Classical Heisenberg spins on the hcp lattice, with J₁, J₁′, J₂ and J₃

The infinite hcp lattice consists of the integer points (x, y, z) with x − y ≡ 0 mod 3 for even z and x − y ≡ 1 mod 3 for odd z, with metric R² = x² + xy + y² + 2z². Each site has a classical unit vector S in three dimensions, and H = Σ J Sᵢ·Sⱼ, counting each pair once, with couplings labelled by symmetry class.

class | R² | example | pairs per site
1 | 3 | (0,0,0) to (1,1,0), Δz = 0 | 3
1′ | 3 | (0,0,0) to (1,0,1), Δz = ±1 | 3
2 | 6 | (0,0,0) to (0,2,1) | 3
3 | 8 | (0,0,0) to (0,0,2) | 1

Bound the ground-state energy per site, E₀, for (J₁, J₁′, J₂, J₃) = (−8, −3, 2, 3), (4, 3, 3, −2), (−10, −6, 4, 3) and (20, 14, 7, −5).

Upper bounds given as decimals are rounded up. Gaps come from the printed bounds.

The Luttinger–Tisza method relaxes |S| = 1 on every site to ⟨|S|²⟩ = 1 on average. The energy is then a quadratic form in Fourier modes, so E₀ ≥ min λ(k), where λ is the lowest eigenvalue of Λ = ½ Σ J e^(ik·r), summed over the separations r from one sublattice to another. Here k·r = ux + vy + wz, and the sublattices are those of (0,0,0) and (1,0,1). The nonzero upper entries are
Λ₁₁ = Λ₂₂ = J₁(cos(2u−v) + cos(u+v) + cos(u−2v)) + J₃ cos 2w
Λ₁₂ = (1/2)J₁′(e^(i(u+w)) + e^(i(u−w)) + e^(i(−v+w)) + e^(i(−v−w)) + e^(i(−u+v+w)) + e^(i(−u+v−w))) + (1/2)J₂(e^(i(2u−2v+w)) + e^(i(2u−2v−w)) + e^(i(2v+w)) + e^(i(2v−w)) + e^(i(−2u+w)) + e^(i(−2u−w)))

Symmetric points of the zone, with some exact eigenvalues, are:
k₁ = (0°, 0°, 0°): 3J₁ − 3J₁′ − 3J₂ + J₃, 3J₁ + 3J₁′ + 3J₂ + J₃
k₂ = (0°, 0°, 90°): 3J₁ − J₃ (×2)
k₃ = (120°, 0°, 0°): (2J₃ − 3J₁)/2 (×2)
k₄ = (60°, −60°, 0°): J₁′ + J₃ − J₁ − 3J₂, 3J₂ + J₃ − J₁ − J₁′
k₅ = (120°, 0°, 90°): (−3J₁ − 2J₃)/2 (×2)
k₆ = (120°, 60°, 90°): −J₁ − J₃ (×2)

For (−8, −3, 2, 3), in terms of each class's mean C = ⟨Sᵢ·Sⱼ⟩, the energy per site is E = −24C₁ − 9C₁′ + 6C₂ + 3C₃ ≥ −42. A squared sum of the spins a, b, c, … of a cluster is never negative, and averaging it over the cluster's symmetry images constrains these means. Brackets give the classes of its pairs.
On the triangle a (0,0,0), b (1,0,1), c (0,0,2) [ab, bc in class 1′; ac in 3], L₁ = ⟨|2a − b + 2c|²⟩ = 9 − 8C₁′ + 8C₃ ≥ 0.
On the square a (0,0,0), b (1,1,0), c (−1,1,1), d (0,2,1) [ab, cd in 1; ac, bd in 1′; ad, bc in 2], ⟨|b + c − a − d|²⟩ = 4 − 4C₁ − 4C₁′ + 4C₂, so L₂ = 1 − C₁ − C₁′ + C₂ ≥ 0. So E + 219/8 = (3/8)L₁ + 6L₂ + 18(1 − C₁) ≥ 0.
In floating point, λ = −24, −27, 15, 2, 9, 5 at the symmetric points. The least found is −219/8, at k = (0°, 0°, 75.5°).
Coplanar spins at azimuth k·r + φ on the site at r (one φ for each sublattice), with k = (0°, 0°, 75.5°), φ = (0°, 0°), all at polar angle 90° (as whenever none is given), have C = (1, 0.2503800, 0.2503800, −0.8746197) and E ≤ −27.3749. So −219/8 ≤ E₀ ≤ −27.3749. Relative to the size of the upper bound, the gaps were 53% (bonds) and 0.00037% (squares, at the level of rounding). The lower bound used only ⟨|S|²⟩ = 1, so it holds for every mode. The uniform mode has eigenvalue −24, so at magnetization M, E ≥ −219/8 + (27/8)M², and a field h ≥ 27/4, which adds −hM, saturates the spins.

For (4, 3, 3, −2), E = 12C₁ + 9C₁′ + 9C₂ − 2C₃ ≥ −32.
On the regular tetrahedron a (2,−1,0), b (0,0,0), c (1,1,0), d (1,0,1) [ab, ac, bc in 1; ad, bd, cd in 1′], ⟨|a + b + c − d|²⟩ = 4 + 6C₁ − 6C₁′, so L₃ = 2 + 3C₁ − 3C₁′ ≥ 0.
On the regular octahedron a (0,0,0), b (1,1,0), c (−1,2,0), d (1,0,1), e (−1,1,1), f (0,2,1) [ab, ac, bc, de, df, ef in 1; ad, ae, bd, bf, ce, cf in 1′; af, be, cd in 2], ⟨|a + b + c + d + e + f|²⟩ = 6 + 12C₁ + 12C₁′ + 6C₂, so L₄ = 1 + 2C₁ + 2C₁′ + C₂ ≥ 0. So E + 12 = (1/2)L₃ + (21/4)L₄ + (15/4)(1 + C₂) + 2(1 − C₃) ≥ 0.
Here λ = −8, 14, −8, −12, −4, −2 at the symmetric points. The least found is −12, at k₄.
Collinear spins with k = (120°, 60°, 0°), φ = (0°, 60°) have C = (−1/3, 1/3, −1, 1) and E = −12. So E₀ = −12. The gaps were 167% (bonds) and 0 (squares).

For (−10, −6, 4, 3), E = −30C₁ − 18C₁′ + 12C₂ + 3C₃ ≥ −63.
On (0,0,0), (0,2,1), (0,0,2) [ab, bc in 2; ac in 3], L₅ = ⟨|a − b + c|²⟩ = 3 − 4C₂ + 2C₃ ≥ 0. So E + 69/2 = 18L₂ + (3/2)L₅ + 12(1 − C₁) ≥ 0.
Here λ = −33, −33, 18, −5, 12, 7 at the symmetric points. The least found is −69/2, at k = (0°, 0°, 60°).
Coplanar spins with k = (0°, 0°, 60°), φ = (0°, 0°) have C = (1, 1/2, 1/2, −1/2) and E = −69/2. So E₀ = −69/2. The gaps were 83% (bonds) and 0 (squares).

For (20, 14, 7, −5), E = 60C₁ + 42C₁′ + 21C₂ − 5C₃ ≥ −128.
On (0,0,0), (1,1,0), (−1,2,0) [all pairs in class 1], ⟨|a + b + c|²⟩ = 3 + 6C₁, so L₆ = 1 + 2C₁ ≥ 0. So E + 35 = 21L₄ + 9L₆ + 5(1 − C₃) ≥ 0.
Here λ = −8, 65, −35, −32, −25, −15 at the symmetric points. The least found is −35, at k₃.
Coplanar spins with k = (120°, 0°, 0°), φ = (0°, 0°) have C = (−1/2, 0, 0, 1) and E = −35. So E₀ = −35. The gaps were 266% (bonds) and 0 (squares).